¹⁷O in the p1/2–s1/2–d5/2 shell model with a surface delta force, spin 1/2

¹⁷O is modelled as two protons and three neutrons outside an inert ¹²C core, in the finite basis of the orbits 0p1/2, 1s1/2 and 0d5/2 at ε = 0, 3.1 and 3.9 MeV. They interact only through the surface delta force −4πA δ(Ω₁₂), with all radial integrals set to 1 and A = 0.6 MeV for pairs of isospin 0 and 0.8 MeV for isospin 1. Bound E, the lowest of the 83 levels with spin I = 1/2 and either parity.

After allowing for any numerical error, bounds are rounded outwards (lower ones down, upper ones up). Gaps come from the printed numbers, and each set of other percentages is rounded to sum to 100%, counting any unlisted rest.

Diagonal elements of the interaction V, in MeV:
p1/2–p1/2, J = 0, 1: −0.80, −0.60
p1/2–s1/2, J = 0, 1: −1.20, −0.80 (T = 0) and 0, −0.53 (T = 1)
p1/2–d5/2, J = 2, 3: −1.20, −0.69 (T = 0) and 0, −0.69 (T = 1)
s1/2–s1/2, J = 0, 1: −0.80, −0.60
s1/2–d5/2, J = 2, 3: −0.48, −1.20 (T = 0) and −0.96, 0 (T = 1)
d5/2–d5/2, J = 0…5: −2.40, −0.98, −0.55, −0.55, −0.23, −0.86
Between J = 0 pairs in p1/2, s1/2, d5/2, V ≈ [−0.80, −0.80, −1.39; −0.80, −0.80, −1.39; −1.39, −1.39, −2.40].

Average over all determinants of protons (p1/2)², neutrons (p1/2)² (s1/2)¹. Pair counts times means of the unrounded V, isospin 0 then 1, are 3·(−0.600) + 3·(−0.800) for p1/2–p1/2 and 1·(−0.900) + 3·(−0.400) for p1/2–s1/2. With Σε = 3.1, this centroid, taken without regard to spin, is −3.20.

H is the sum over 10 pairs of V + (ε₁ + ε₂)/4, whose lowest eigenvalues, with their (J, T), are at least −2.703 (0⁺, 1), −0.846 (1⁺, 0), −0.426 (0⁻, 0) and −0.226 (2⁻, 0). So E ≥ 10·(−2.703) ≥ −27.03. By Sasaki's bound one pair state holds at most (5 − 1)/2 = 2 pairs, so filling the multiplets gives E ≥ 6·(−2.703) + 4·(−0.846) ≥ −19.61.

Minimizing ⟨H⟩ over two-body density matrices that obey necessary conditions gives a lower bound. Coupled to good angular momentum, the matrix has 30 entries, with ⟨I²⟩ = 3/4 and ⟨T²⟩ ≥ 3/4. D, Q and G require ⟨O†O⟩ ≥ 0 for O = aa, a†a† and a†a, and T1 and T2 require ⟨O†O + OO†⟩ ≥ 0 for a†a†a† and a†a†a, in blocks labelled by the rank, parity and isospin of O. Where a row's optimum clearly violates a block not yet imposed, one is named.
conditions | blocks, largest size | E ≥ | gap | violated eigenvalue | time
D | 16, 3 | −18.57 | 1030% | G(1⁺, 0): −1.8 | 20 ms
DQ | 32, 3 | −18.33 | 1013% | G(1⁺, 0): −1.5 | 30 ms
DG | 36, 3 | −6.48 | 141% | T2(1/2⁺, 1/2): −0.068 | 40 ms
DQG | 52, 3 | −6.48 | 141% | T2(1/2⁺, 1/2): −0.068 | 50 ms
+T1 | 75, 8 | −6.48 | 141% | T2(1/2⁺, 1/2): −0.068 | 90 ms
+T2 | 102, 24 | −6.02 | 107% | – | 0.2 s
From above, diagonalization in the better parity sector (377 states, 30 ms) gives −4.56. So −6.02 ≤ E ≤ −4.56 MeV, with the lower bound from the +T2 row, whose own certificate isn't printed. Gaps to that upper bound are shares of 1.36 MeV, the trial state's gain below the centroid.

In the trial state, the DQG certificate's squares make up its gap of 1.92 MeV (G 84%, D 16%). Of its 20 G blocks, these matter most. Listed, from unrounded values, are the lowest eigenvalue at the DQ optimum, the MeV lost if the block is dropped, its squares' value in the trial state, and the main transitions in its leading square.
block | eigenvalue | loss | value | transitions
(1⁺, 0) | −1.50 | 1.3 | 0.49 | 58% p1/2→p1/2, 36% d5/2→d5/2, 6% s1/2→s1/2
(3⁻, 0) | −0.51 | 1.0 | 0.14 | 88% d5/2→p1/2, 12% p1/2→d5/2
(2⁻, 0) | −0.51 | 0.60 | 0.02 | 96% d5/2→p1/2
(1⁻, 0) | −1.03 | 0.54 | 0.24 | 84% s1/2→p1/2, 16% p1/2→s1/2
(0⁻, 0) | −1.03 | 0.35 | 0.05 | 99% s1/2→p1/2
(3⁺, 0) | −0.37 | 0.14 | 0.41 | 45% d5/2→d5/2, 39% d5/2→s1/2, 16% s1/2→d5/2
(1⁺, 1) | −0.18 | 0.036 | 0.10 | 53% d5/2→d5/2, 37% p1/2→p1/2, 10% s1/2→s1/2
(2⁺, 0) | −0.37 | 0.016 | 0.15 | 67% d5/2→s1/2, 33% s1/2→d5/2

The orbits' occupations (uncertified), and the number of pairs in the fullest J = 0 isotriplet:
optimum | p1/2 | s1/2 | d5/2 | pairs
DQ | 2.00 | 0.97 | 2.03 | 7.98
DQG | 3.09 | 0.82 | 1.09 | 2.69
+T1 | 3.09 | 0.82 | 1.09 | 2.69
+T2 | 3.30 | 0.64 | 1.06 | 2.71
diagonalization | 3.56 | 1.08 | 0.35 | 2.73

The lowest level of each of these spins, with the same H, has these two lower bounds and upper bound:
I | DQG | +T2 | E ≤
1/2 | −6.48 | −6.02 | −4.56
3/2 | −6.19 | −5.63 | −0.74
5/2 | −5.69 | −4.95 | −3.79
7/2 | −4.97 | −3.91 | −0.54
9/2 | −3.82 | −2.48 | 0.17
11/2 | −2.15 | −0.59 | 0.84
13/2 | 0.07 | 1.79 | 4.61
These figures can't order I = 3/2 or 5/2 against I = 1/2. Above the I = 1/2 level, I = 7/2 lies at 0.65 to 5.48, I = 9/2 lies at 2.08 to 6.19 and I = 11/2 lies at 3.97 to 6.86 MeV, and I = 13/2 lies above it too.